A one-dimensional cluster ABCD with contact forces

The real line holds one particle A of mass 1, one particle B of mass 1, one particle C of mass 1 and one particle D of mass 2. H = Σpᵢ²/2mᵢ + Σgᵢⱼδ(xᵢ − xⱼ) over six pairs (ħ = 1), where g(AB) = −4, g(AC) = −4, g(AD) = −1, g(BC) = 2, g(BD) = 1 and g(CD) = −2. Is ABCD stable, and where is the bottom E of its spectrum?

Decimal bounds, including those on the margin of stability, are rounded outwards (lower ones down, upper ones up). Percentages come from the printed bounds.

A pair of reduced mass μ has the cusp exp(−κ|x|), with κ = −μg: κ(AB) = 4 × 1/2 = 2, κ(AC) = 4 × 1/2 = 2, κ(AD) = 1 × 2/3 = 2/3, κ(BC) = −2 × 1/2 = −1, κ(BD) = −1 × 2/3 = −2/3 and κ(CD) = 2 × 2/3 = 4/3. So AB is bound at −½ × 2 × 4 = −4, AC is bound at −½ × 2 × 4 = −4, AD is bound at −½ × 2/3 × 1 = −1/3 and CD is bound at −½ × 4/3 × 2 = −4/3.

Hall–Post: the internal kinetic energy is the sum of the pairs' relative ones with weights (mᵢ + mⱼ)/5, and each weight divides that pair's energy. Dropping the BC and BD repulsion leaves E ≥ −4/(2/5) − 4/(2/5) − (1/3)/(3/5) − (4/3)/(3/5) = −205/9 ≥ −22.7778.

Barta: E is at least the least Hψ/ψ of any positive ψ. The product ψ of the six cusps cancels every δ, and decays in each gap at the rate a = Σκ of the pairs spanning it. With vᵢ = −∂ᵢ ln ψ/mᵢ, the twelve orderings up to reflection have
ordering | a | v | Hψ/ψ = −Σ½mv² | probability
ABCD | 14/3, 1, 4/3 | −14/3, 11/3, −1/3, 2/3 | −163/9 | 0.0303
ABDC | 14/3, 1, 7/3 | −14/3, 11/3, −2/3, 7/3 | −187/9 | 0.0173
ACBD | 14/3, 3, 4/3 | −14/3, 5/3, 5/3, 2/3 | −127/9 | 0.0101
ACDB | 14/3, 3, 1/3 | −14/3, 5/3, 4/3, 1/3 | −127/9 | 0.0404
ADBC | 14/3, 14/3, 7/3 | −14/3, 0, 7/3, 7/3 | −49/3 | 0.0037
ADCB | 14/3, 14/3, 1/3 | −14/3, 0, 13/3, 1/3 | −61/3 | 0.0260
BACD | 1/3, 1, 4/3 | −1/3, −2/3, −1/3, 2/3 | −7/9 | 0.4245
BADC | 1/3, 1, 7/3 | −1/3, −2/3, −2/3, 7/3 | −31/9 | 0.2426
BCAD | 1/3, 14/3, 4/3 | −1/3, −13/3, 10/3, 2/3 | −139/9 | 0.0910
BDAC | 1/3, 3, 7/3 | −1/3, −4/3, 2/3, 7/3 | −43/9 | 0.0809
CABD | 7/3, 3, 4/3 | −7/3, −2/3, 5/3, 2/3 | −43/9 | 0.0202
CBAD | 7/3, 14/3, 4/3 | −7/3, −7/3, 10/3, 2/3 | −103/9 | 0.0130
The least value, in ABDC, proves E ≥ −187/9 ≥ −20.7778. The probabilities go as 1/Πa, and averaging with their unrounded values gives E ≤ −4921/909 ≤ −5.4136.

The v need not be a gradient. Squaring ∂ᵢ + mᵢvᵢ proves E ≥ −max Σ½mv² whenever the separation speeds of two neighbours, before and after their exchange, add up to at least −2g: 8 for AB, 8 for AC, 2 for AD, −4 for BC, −2 for BD and 4 for CD. The optimum rounds to this, with v reversed and negated in mirror images.
ordering | v | Σ½mv²
ABCD | −3.05, 2.81, −1.07, 0.66 | 9.60735
ABDC | −2.87, 2.74, −0.71, 1.56 | 9.59315
ACBD | −3.86, 1.41, 1.29, 0.59 | 9.624
ACDB | −3.79, 0.69, 1.47, 0.17 | 9.59545
ADBC | −3.77, 0.45, 1.9, 0.98 | 9.59415
ADCB | −3.06, −0.08, 3.14, 0.06 | 9.6198
BACD | −3.31, −1.17, 1.21, 1.64 | 9.58415
BADC | −2.73, −0.34, −0.16, 3.41 | 9.6239
BCAD | −0.2, −3.68, 1.94, 0.96 | 9.5946
BDAC | −0.37, −1.7, 0.12, 3.64 | 9.59045
CABD | −3.49, −0.76, 1.87, 1.2 | 9.5673
CBAD | −1.92, −2.44, 2.93, 0.71 | 9.61655
In BCAD, for instance, BC has −3.48 − 0.52 = −4 with CBAD, CA has 5.62 + 2.38 = 8 with BACD and AD has −0.98 + 2.98 = 2 with BCDA. Hence E ≥ −9.624.

For an upper bound, let the rate in a gap depend freely on the two groups that it separates: a = 4.1 for A–BCD, 1.5 for B–ACD, 2.9 for C–ABD, 2.1 for D–ABC, 2.4 for AB–CD, 3.5 for AC–BD and 4.7 for AD–BC.
ordering | probability, rounded to sum to 1 | v | Σ½mv² | contacts Σga
ABCD | 0.0735 | −4.1, 1.7, 0.3, 1.05 | 11.00 | −16.4 + 4.8 − 4.2 = −15.8
ABDC | 0.0532 | −4.1, 1.7, −0.25, 2.9 | 14.12 | −16.4 + 2.4 − 5.8 = −19.8
ACBD | 0.0504 | −4.1, 0.6, 1.4, 1.05 | 10.67 | −16.4 + 7 + 2.1 = −7.3
ACDB | 0.0705 | −4.1, 0.6, 1, 1.5 | 10.71 | −16.4 − 7 + 1.5 = −21.9
ADBC | 0.0272 | −4.1, −0.3, 1.8, 2.9 | 14.32 | −4.1 + 4.7 + 5.8 = 6.4
ADCB | 0.0525 | −4.1, −0.3, 3.2, 1.5 | 14.74 | −4.1 − 9.4 + 3 = −10.5
BACD | 0.2008 | −1.5, −0.9, 0.3, 1.05 | 2.678 | −6 − 9.6 − 4.2 = −19.8
BADC | 0.1454 | −1.5, −0.9, −0.25, 2.9 | 5.798 | −6 − 2.4 − 5.8 = −14.2
BCAD | 0.1026 | −1.5, −3.2, 2.6, 1.05 | 10.73 | 3 − 18.8 − 2.1 = −17.9
BDAC | 0.0997 | −1.5, −1, 0.6, 2.9 | 6.510 | 1.5 − 3.5 − 11.6 = −13.6
CABD | 0.0712 | −2.9, −0.6, 1.4, 1.05 | 6.468 | −11.6 − 14 + 2.1 = −23.5
CBAD | 0.0530 | −2.9, −1.8, 2.6, 1.05 | 10.31 | 5.8 − 18.8 − 2.1 = −15.1
The unrounded entries give E ≤ −8.0590, and sums of 3, 8 and 24 such functions give −8.2207, −8.4142 and −8.4866 (0.84 s).

Against E ≤ −8.4866, relative gaps are 168% for Hall–Post, 145% for Barta and 13% for the unrounded v, whose bound is −9.6009 (10 ms). Dropping the BC repulsion lowers that to −10.862. Dropping the BD repulsion lowers that to −10.008. Uncertified, the optimum's multipliers (and the trial state) give probability 0.128 (0.170) to BACD, 0.124 (0.133) to BADC and 0.149 (0.105) to BCAD, the trial state's three likeliest orderings, while ⟨δ⟩ is 1.66 (1.62) for AB, 2.00 (1.97) for AC, 1.38 (1.35) for AD, 0.14 (0.70) for BC, 0.14 (0.65) for BD and 1.81 (1.68) for CD.

The same bound on the fragments gives thresholds of at least −7.2074 for D + ABC, at least −6.9358 for B + ACD, −16/3 for AB + CD, at least −4.1048 for C + ABD, −4 for AC + BD, at least −1.3334 for A + BCD and −1/3 for AD + BC. So ABCD is stable, by at least 1.2792, or about 15% of |E|.